Effective mass along ∇z from the ground state's density, in a body-centred tetragonal lattice with space group I4/mcm

In the infinite continuum, H = −∇² + (∇²√ρ)/√ρ has ground state √ρ, where

ρ = 1 − 0.4 C₁
C₁ = sin 2x sin y cos z − sin x sin 2y cos z

The coordinates are the phases of the reciprocal basis vectors, in which ∇² = ∂x² + ∂y² + 0.75∂z². For small k along ∇z the lowest band is φ|k|². Bound φ = m/m*, which is also a mean-field condensate's superfluid fraction at this density.

Bounds are rounded outwards (lower ones down, upper ones up). Percentages come from the printed numbers.

For periodic u, the state √ρ exp(iκ(z + u)) has energy κ²J, where J = ⟨ρ|∇(z + u)|²⟩ is a mean over the cell. The best u is exact to order κ², so φ = min J/0.75. Subdividing the cell proves 0.38 ≤ ρ ≤ 1.62, so φ ≥ 0.38. By Cauchy–Schwarz, any conserved current also gives a lower bound. A uniform one gives φ ≥ 1/⟨1/ρ⟩ ≥ 0.95, and straight streamlines (Leggett) the mean of each line's harmonic mean, φ ≥ 0.95. At fixed z, ρ averages to 1, so no u(z) improves on φ ≤ 1.

Any u has a residual r = ∇·ρ∇(z + u), and correcting it would lower J by exactly ⟨r (−∇·ρ∇)⁻¹ r⟩. Replacing ρ there by its extremes puts the minimum between J − R/0.38 and J − R/1.62, where R = ⟨r (−∇²)⁻¹ r⟩. These eight waves are needed, with −∇²f = tf:

wave | t | mean square
f₁ = sin 2x sin y sin z − sin x sin 2y sin z | 5.75 | 1/4
f₂ = sin 2z | 3 | 1/2
f₃ = cos x cos y sin 2z | 5 | 1/8
f₄ = cos 2x sin 2z + cos 2y sin 2z | 7 | 1/2
f₅ = cos 3x cos y sin 2z + cos x cos 3y sin 2z | 13 | 1/4
f₆ = cos 4x sin 2z + cos 4y sin 2z | 19 | 1/2
f₇ = cos 3x cos 3y sin 2z | 21 | 1/8
f₈ = cos 4x cos 2y sin 2z + cos 2x cos 4y sin 2z | 23 | 1/4

∇z·∇C₁ = −0.75 f₁. So u = 0 has r = 0.3 f₁ and R = 0.3²×(1/4)/5.75 ≈ 0.003913, giving 0.9862 ≤ φ ≤ 0.9968. Next vary u in f₁.

−∇·(C₁∇f₁) = (3/8) f₂ − (5/8) f₃ − (7/16) f₄ + (13/8) f₅ − (19/16) f₆ − (21/8) f₇ + (23/16) f₈

With coefficient c₁, J = 0.75 − 0.15 c₁ + 1.4375 c₁². Near its minimum, u = 0.052 f₁ has J ≈ 0.746087 and
r = 0.001 f₁ + 0.0078 f₂ − 0.013 f₃ − 0.0091 f₄ + 0.0338 f₅ − 0.0247 f₆ − 0.0546 f₇ + 0.0299 f₈.
Then R ≈ 8.58×10⁻⁵ (its largest parts being 26% from f₅, 21% from f₇ and 19% from f₆), so 0.99448 ≤ φ ≤ 0.99472. The best u has the symmetry of ∇z·∇ρ, and all such waves up to a cutoff give:

symmetrized waves in u | J/0.75 ≤ | φ ≥ | φ ≤ | width/(1 − φ) | time
3 with t ≤ 5.75 | 0.99477 | 0.99450 | 0.99471 | 3.9% | 1 ms
7 with t ≤ 12 | 0.99476 | 0.99451 | 0.99470 | 3.6% | 1 ms
16 with t ≤ 21 | 0.994675 | 0.994630 | 0.994665 | 0.65% | 1 ms
37 with t ≤ 37 | 0.9946575 | 0.9946536 | 0.9946566 | 0.056% | 1 ms
82 with t ≤ 64 | 0.99465588 | 0.99465571 | 0.99465584 | 0.0024% | 2 ms

So 1.00537287 ≤ m*/m ≤ 1.00537301. Second order in ρ − 1 gives 1 − 0.003913/0.75, which is provably too high, by about 2.4% of 1 − φ. Along ∇x, φ lies in [0.98192, 0.98193], so that direction is heavier.

Changing the modulation gives:

ρ | second order | certified φ
1 − 0.2 C₁ | 0.99870 | [0.99868, 0.99869]